Density-matrix conditions for an acyclic C₁₀H₁₂ non-Kekulé diradical in the Hubbard model

The molecule is C₁₀H₁₂, with the SMILES [CH2]C([CH2])=CC(=C)C=CC=C. Its 10 carbons, numbered in that order, have one π orbital each, and the nine bonds are 1–2–3, 4–5–6, 7–8–9–10, 2–4 and 5–7. The Hamiltonian is H = −t Σ hᵢⱼ + U Σ nᵢ↑nᵢ↓, where hᵢⱼ = Σσ (c†ᵢσ cⱼσ + h.c.) hops along a bond. Here t = 1 and U = 3, so energies are in units of t.

We bound E₀, the lowest energy of this finite lattice model with 10 π electrons and any spin, by minimizing ⟨H⟩ under conditions that every two-electron density matrix obeys. The dual solutions are verified in interval arithmetic.

Bounds are rounded outwards (lower ones down, upper ones up, after a tiny safety margin that can shift even round values). Gaps, gains and their percentages come from the printed numbers.

The Hückel levels are ±2.070, ±1.669, ±1.297, ±0.499 and 0 (twice), so 10 free electrons leave an open shell, with two in the two orbitals at 0. The best determinant found, with Sᶻ = 1, gives E₀ ≤ −5.267 and a Lanczos vector of spin 1 over 63,504 determinants gives E₀ ≤ −6.066, a correlation energy of 0.799.

Averaged over spin rotations and the symmetry (1↔3), the one- and two-electron density matrices have 1883 distinct entries, which fix ⟨H⟩ and are tied by ⟨Σnᵢ⟩ = 10 and ⟨c†c(Σnᵢ − 10)⟩ = 0. Condition D asks for ⟨A†A⟩ ≥ 0 for every combination A of products cc, which gives blocks of 55 singlet and 45 triplet pairs. Alone, it lets all 45 electron pairs take the ground state of two electrons with the one-body terms divided by 9. That energy is at least −0.4186 for a singlet and −0.4155 for a triplet, so E₀ ≥ 45×(−0.4186) = −18.8370. This puts 7.86 electrons in one orbital.

Q does the same for c†c†, and G for c†c less a constant, with 100 charge and 100 spin operators. T1 and T2 ask for ⟨A†A + AA†⟩ ≥ 0 with A made of ccc or of c†cc, in which three-electron terms cancel. Here their terms lie on at most two atoms or on one of the 10 connected triples. Symmetry splits the blocks further.

conditions | largest block | seconds | E₀ ≥ | gap/correlation energy
DQ | 46 | 2.8 | −7.988 | 241%
DG | 82 | 8.1 | −6.403 | 42%
DQG | 82 | 9.5 | −6.351 | 36%
DQG + T1 | 90 | 12 | −6.238 | 22%
DQG + T2 terms within a bond | 82 | 10 | −6.351 | 36%
DQG + T2 terms on any two atoms | 228 | 16 | −6.221 | 19%
DQG + T1 + T2 | 279 | 27 | −6.170 | 13%

The optima found violate the missing conditions by these lowest eigenvalues, for A with a unit vector of coefficients over distinct products of spin orbitals.

optimum | Q (singlet, triplet) | G (charge, spin) | T1 (spin ½, 3/2) | T2 (spin ½, 3/2)
D | −3.7, −3.7 | −14, −31 | −2.8, −2.0 | −15, −15
DQ | imposed | −0.56, −0.53 | −0.10, −0.056 | −0.59, −0.50
DG | −0.061, −0.0083 | imposed | −0.061, −0.025 | −0.084, −0.028
DQG | imposed | imposed | −0.016, −0.022 | −0.030, −0.029
DQG + T1 | imposed | imposed | imposed | −0.022, −0.015

A most violated T2 operator at the DQG optimum has 29%, 66% and 5% of its weight on one, two and three atoms. Of the 0.181 that T1 and T2 gain together, T1 alone brings 62% and T2 within bonds 0%. Taking one block out of DQG lowers its unrounded bound by 0.267 for G's spin block, 0.116 for G's charge block, 0.047 for D's singlets and 0.047 for Q's singlets, and by under 0.001 for D's triplets or Q's triplets. Some of the uncertified optimal moments compare with the symmetry-averaged trial state's as follows.

moment | DQ | DQG | all five | trial state
⟨n₁↑n₁↓⟩ | 0.043 | 0.065 | 0.069 | 0.072
⟨n₂↑n₂↓⟩ | 0.078 | 0.143 | 0.151 | 0.153
⟨n₄↑n₄↓⟩ | 0.052 | 0.094 | 0.107 | 0.112
⟨n₅↑n₅↓⟩ | 0.074 | 0.140 | 0.150 | 0.153
⟨n₆↑n₆↓⟩ | 0.051 | 0.074 | 0.080 | 0.086
⟨h₁₂⟩ | 1.106 | 1.032 | 1.031 | 1.041
⟨h₂₄⟩ | 0.809 | 0.907 | 0.909 | 0.882
⟨h₄₅⟩ | 0.997 | 0.959 | 0.984 | 0.953
⟨h₅₆⟩ | 1.249 | 1.128 | 1.140 | 1.187
⟨h₅₇⟩ | 0.685 | 0.832 | 0.800 | 0.747
⟨S₁·S₂⟩ | −0.677 | −0.310 | −0.287 | −0.280
⟨S₂·S₄⟩ | −0.365 | −0.221 | −0.203 | −0.190
⟨S₄·S₅⟩ | −0.550 | −0.232 | −0.238 | −0.219
⟨S₅·S₆⟩ | −0.779 | −0.352 | −0.332 | −0.344
natural occupation 4 | 1.849 | 1.664 | 1.668 | 1.696
natural occupation 5 | 1.000 | 1.000 | 1.000 | 1.000
natural occupation 6 | 1.000 | 1.000 | 1.000 | 1.000
natural occupation 7 | 0.151 | 0.336 | 0.332 | 0.303

As U varies, the first three rungs give these lower bounds.

U | best determinant | trial spin | E₀ ≤ | DQ | DG | DQG | last gap/correlation energy
−4 | −23.856 | 0 | −25.071 | −180.001 | −25.511 | −25.431 | 30%
1 | −8.860 | 1 | −9.024 | −9.572 | −9.093 | −9.080 | 34%
2 | −6.823 | 1 | −7.366 | −8.662 | −7.573 | −7.537 | 31%
4 | −4.184 | 1 | −5.071 | −7.450 | −5.498 | −5.441 | 42%
8 | −2.210 | 1 | −2.913 | −5.996 | −3.416 | −3.372 | 65%
16 | −1.120 | 1 | −1.520 | −4.447 | −1.898 | −1.882 | 91%